A characteristic polynomial for hard-core bosons on two tetrahedra that share an edge

The bonds ⟨ij⟩ are 1–2, 1–3, 1–4, 2–3, 2–4, 3–4, 3–5, 3–6, 4–5, 4–6, 5–6. N bosons, at most one to a site, have H = Σ [V nᵢnⱼ − t(bᵢ†bⱼ + bⱼ†bᵢ)]. Enclose the lowest eigenvalue E₀ for
  (a) N = 3; t = 1; V = 4
  (b) N = 3; t = 2; V = 3
  (c) N = 3; t = 2; V = 3 on 1–2, 5–6 and 2 elsewhere
  (d) N = 3; t = 2 on 3–4 and 1 elsewhere; V = −1

Bounds are rounded outwards (lower ones down, upper ones up). Percentages come from the rounded numbers as printed.

(a) No off-diagonal element is positive, so by Perron–Frobenius some ground state is nonnegative and has every symmetry. Up to the site permutations (1 5 2 6), (1 2) and (3 4), the amplitudes (with their weights) are ψ₁ on 111000 (4), ψ₂ on 110010 (4), ψ₃ on 101100 (4), ψ₄ on 101010 (8). The weight w counts the configurations that share an amplitude. H is symmetric for the squared norm Σ wψ², and ⟨H⟩ = Σ wψ(Hψ)/Σ wψ². On the amplitudes, H acts as
  (Hψ)₁ = 11ψ₁ − 2ψ₂ − 2ψ₃
  (Hψ)₂ = −2ψ₁ + 3ψ₂ − 4ψ₄
  (Hψ)₃ = −2ψ₁ + 11ψ₃ − 4ψ₄
  (Hψ)₄ = −2ψ₂ − 2ψ₃ + 5ψ₄
The sums of the principal minors, size by size, are 11 + 3 + 11 + 5 = 30; 29 + 117 + 55 + 33 + 7 + 47 = 288; 307 + 57 + 497 + 53 = 914; 303. So q(x) = det(x − H) = x⁴ − 30x³ + 288x² − 914x + 303.

Expand about a whole number just below the spectrum: q(u) = u⁴ − 30u³ + 288u² − 914u + 303. The roots u are real because H is Hermitian, and positive because the signs alternate. With cₖ the coefficient of uᵏ, Σ 1/u = −c₁/c₀ and Σ 1/u² = (c₁² − 2c₀c₂)/c₀², and each sum exceeds the term of the lowest root. Σ 1/u = 914/303 gives E₀ ≥ 0.3315 (Newton's step), and Σ 1/u² = (914² − 2·303·288)/303² gives E₀ ≥ 0 + 303/√660868 ≥ 0.3727. The quotient of the sums is a weighted mean of the roots, so E₀ ≤ 0 + 914·303/660868 ≤ 0.4191. The trial state ψ = (1, 4, 1, 2) has Hψ = (1, 2, 1, 0) and ⟨H⟩ = (4 + 32 + 4)/(4 + 64 + 4 + 32) = 5/13 ≤ 0.3847.

Hence 0.3727 ≤ E₀ ≤ 0.3847, a gap of 0.33% of the trial energy's depth below the best unsymmetrized configuration (at 4). Numerically (uncertified) E₀ ≈ 0.3739, so the upper bound has 90% of the slack.

(b) Now
  (Hψ)₁ = 7ψ₁ − 4ψ₂ − 4ψ₃
  (Hψ)₂ = −4ψ₁ + ψ₂ − 8ψ₄
  (Hψ)₃ = −4ψ₁ + 7ψ₃ − 8ψ₄
  (Hψ)₄ = −4ψ₂ − 4ψ₃
The minors add to 7 + 1 + 7 = 15; −9 + 33 + 7 − 32 − 32 = −33; −79 − 224 − 224 − 256 = −783; −1792. So q(x) = x⁴ − 15x³ − 33x² + 783x − 1792.

Now q(−8 + u) = u⁴ − 47u³ + 711u² − 3617u + 1608. Σ 1/u = 3617/1608 gives E₀ ≥ −7.5555, and Σ 1/u² = (3617² − 2·1608·711)/1608² gives E₀ ≥ −8 + 1608/√10796113 ≥ −7.5107. Their quotient gives E₀ ≤ −8 + 3617·1608/10796113 ≤ −7.4612. The trial state ψ = (3, 7, 4, 6) has Hψ = (−23, −53, −32, −44) and ⟨H⟩ = (−276 − 1484 − 512 − 2112)/(36 + 196 + 64 + 288) = −548/73 ≤ −7.5068.

Hence −7.5107 ≤ E₀ ≤ −7.5068, a gap of 0.037% of the trial energy's depth below the best unsymmetrized configuration (at 3). Numerically E₀ ≈ −7.50969, so the upper bound has 74% of the slack.

(c) Now
  (Hψ)₁ = 5ψ₁ − 4ψ₂ − 4ψ₃
  (Hψ)₂ = −4ψ₁ + ψ₂ − 8ψ₄
  (Hψ)₃ = −4ψ₁ + 4ψ₃ − 8ψ₄
  (Hψ)₄ = −4ψ₂ − 4ψ₃ − 2ψ₄
The minors add to 5 + 1 + 4 − 2 = 8; −11 + 4 − 10 + 4 − 34 − 40 = −87; −60 − 138 − 168 − 168 = −534; −680. So q(x) = x⁴ − 8x³ − 87x² + 534x − 680.

Now q(−10 + u) = u⁴ − 48u³ + 753u² − 4126u + 3280. Σ 1/u = 2063/1640 gives E₀ ≥ −9.2051, and Σ 1/u² = (4126² − 2·3280·753)/3280² gives E₀ ≥ −10 + 3280/√12084196 ≥ −9.0565. Their quotient gives E₀ ≤ −10 + 4126·3280/12084196 ≤ −8.8800. The trial state ψ = (2, 4, 3, 4) has Hψ = (−18, −36, −28, −36) and ⟨H⟩ = (−144 − 576 − 336 − 1152)/(16 + 64 + 36 + 128) = −552/61 ≤ −9.0491.

Hence −9.0565 ≤ E₀ ≤ −9.0491, a gap of 0.061% of the trial energy's depth below the best unsymmetrized configuration (at 3). Numerically E₀ ≈ −9.05016, so the lower bound has 86% of the slack.

(d) Now
  (Hψ)₁ = −5ψ₁ − 2ψ₂ − 2ψ₃
  (Hψ)₂ = −2ψ₁ − 2ψ₂ − 4ψ₄
  (Hψ)₃ = −2ψ₁ − 4ψ₃ − 4ψ₄
  (Hψ)₄ = −2ψ₂ − 2ψ₃ − 6ψ₄
The minors add to −5 − 2 − 4 − 6 = −17; 6 + 16 + 30 + 8 + 4 + 16 = 80; −16 + 4 − 56 = −68; −144. So q(x) = x⁴ + 17x³ + 80x² + 68x − 144.

Now q(−10 + u) = u⁴ − 23u³ + 170u² − 432u + 176. Σ 1/u = 27/11 gives E₀ ≥ −9.5926, and Σ 1/u² = (432² − 2·176·170)/176² gives E₀ ≥ −10 + 176/√126784 ≥ −9.5058. Their quotient gives E₀ ≤ −10 + 432·176/126784 ≤ −9.4003. The trial state ψ = (3, 3, 4, 4) has Hψ = (−29, −28, −38, −38) and ⟨H⟩ = (−348 − 336 − 608 − 1216)/(36 + 36 + 64 + 128) = −19/2 = −9.5.

Hence −9.5058 ≤ E₀ ≤ −9.5, a gap of 0.089% of the trial energy's depth below the best unsymmetrized configuration (at −3). Numerically E₀ ≈ −9.50112, so the lower bound has 81% of the slack.